Closed-walk bounds for the Kitaev model on a bond-depleted square-octagon lattice, K = (2, 2, 3, 2)

Spins 1/2, with their three Pauli matrices Γ, sit on an infinite square-octagon lattice with 1/12 of its bonds removed. Its 2D cell has eight sites (A1, A2, B1, B2, C1, C2, D1, D2), and B2(−1,0) is B2 shifted by (−1,0) cells. Each cell's eleven bonds form four symmetry classes:
class 1, K₁ = 2: A1–B1, A1–B2, A2–B1, A2–B2 (making squares)
class 2, K₂ = 2: C1–D1, C1–D2, C2–D1, C2–D2 (making squares)
class 3, K₃ = 3: B1–B2(−1,0) (making dimers)
class 4, K₄ = 2: A1–C1, A2–C2(0,1) (making dimers)
A site uses a different Γ for each of its bonds in H = Σ K ΓᵢΓⱼ. Bound the ground-state energy per site, e, without assuming a flux sector.

Bounds are rounded outwards (lower ones down, upper ones up), and any percentage after “over” down. Gaps come from the printed bounds.

Kitaev's mapping turns H into free Majorana fermions with conserved bond signs uᵢⱼ = −uⱼᵢ = ±1. For the best signs, e = −⟨|ε|⟩/2, averaged over the eigenvalues ε of Mᵢⱼ = iKuᵢⱼ. Row sums show |ε| ≤ 7. The moments μₙ = ⟨εⁿ⟩ count closed walks, and odd loops cancel against their reverses. Let w₁, w₂ be the mean product of iu around these loops, from −1 (π flux) to 1:
w₁: A1–B1–A2–B2, one square a cell
w₂: C1–D1–C2–D2, one square a cell
With ΣK² = 12 at A1, 17 at B1, 12 at C1 and 8 at D1,
  μ₂ = 49/4
  μ₄ = 1041/4 + 16w₁ + 16w₂
  μ₆ = 26185/4 + 1008w₁ + 576w₂
  μ₈ = 724321/4 + 47712w₁ + 16896w₂

Cauchy–Schwarz gives e ≥ −√μ₂/2 ≥ −1.7500. An even polynomial that touches t = |ε| from above at 2 and 5 uses more:
  5900 + 2211t² − 68t⁴ + t⁶ − 6860t = (t − 2)²(t − 5)²(59 + 14t + t²) ≥ 0.
Averaging gives 6860⟨|ε|⟩ ≤ 21834 − 80w₁ − 512w₂, which is at most 22426, at w₁ = −1 and w₂ = −1. So e ≥ −11213/6860 > −1.6346.

For a trial sector, take u = 1 along each bond as listed, but −1 on A1–B1 and C2–D2, repeated in every cell. Then w₁ = −1 and w₂ = −1, and this sector has μ₄ = 913/4 and μ₆ = 19849/4. Hölder's inequality gives e ≤ −√(μ₂³/μ₄)/2 ≤ −1.4189, and polynomials under |ε| of degree at most 8, 12, 16, 20 and 60 give −1.5425, −1.5780, −1.6033, −1.6033 and −1.6033. An uncertified band sum is −1.6034.

Any even polynomial above |ε| on [0, 7] bounds e from below once every loop is given its worst flux. A linear program picks one of each degree, and Sturm's theorem checks it. An entry keeps the bound of an earlier polynomial, of the same or a lower degree, where that is higher. The last two columns describe the uncertified optimum, and like the gap they use the loop relations.
degree | loop types | e ≥ | with loop relations | relative gap to −1.6033 | touches at t | w₁, w₂
2 | 0 | −1.7500 | −1.7500 | 9.1% | 3.5 | –
4 | 2 | −1.6953 | −1.6953 | 5.7% | 3.2, 7.0 | −1, −1
6 | 2 | −1.6316 | −1.6316 | 1.8% | 2.2, 4.8 | −1, −1
8 | 2 | −1.6257 | −1.6257 | 1.4% | 2.1, 4.7, 7.0 | −1, −1
10 | 4 | −1.6083 | −1.6079 | 0.29% | 1.5, 3.6, 5.1 | −0.90, −1
12 | 4 | −1.6062 | −1.6062 | 0.18% | 1.4, 3.4, 5.0, 7.0 | −1, −1
14 | 8 | −1.6050 | −1.6043 | 0.062% | 1.3, 3.2, 4.6, 5.1 | −0.98, −1
16 | 19 | −1.6050 | −1.6037 | 0.025% | 1.2, 3.1, 4.0, 5.1, 7.0 | −0.99, −1
18 | 31 | −1.6050 | −1.6034 | 0.0062% | 1.2, 2.9, 3.7, 5.1 | −1, −1
20 | 50 | −1.6050 | −1.6034 | 0.0062% | 1.2, 2.9, 3.7, 5.1, 5.9 | −1, −1
The 1514 loop relations at degree 20 are among the linear inequalities that follow when two loops' signs fix that of a third.

The best lower bound is the table's entry for degree 18 with loop relations, from a separate polynomial that isn't printed. So −1.6034 ≤ e ≤ −1.6033. At degree 20 with the loop relations, w₁ ≥ −0.99 would force e ≥ −1.6032, so over 99% of those squares have π flux; and w₂ ≥ −0.99 would force e ≥ −1.6029, so over 99% of those squares have π flux.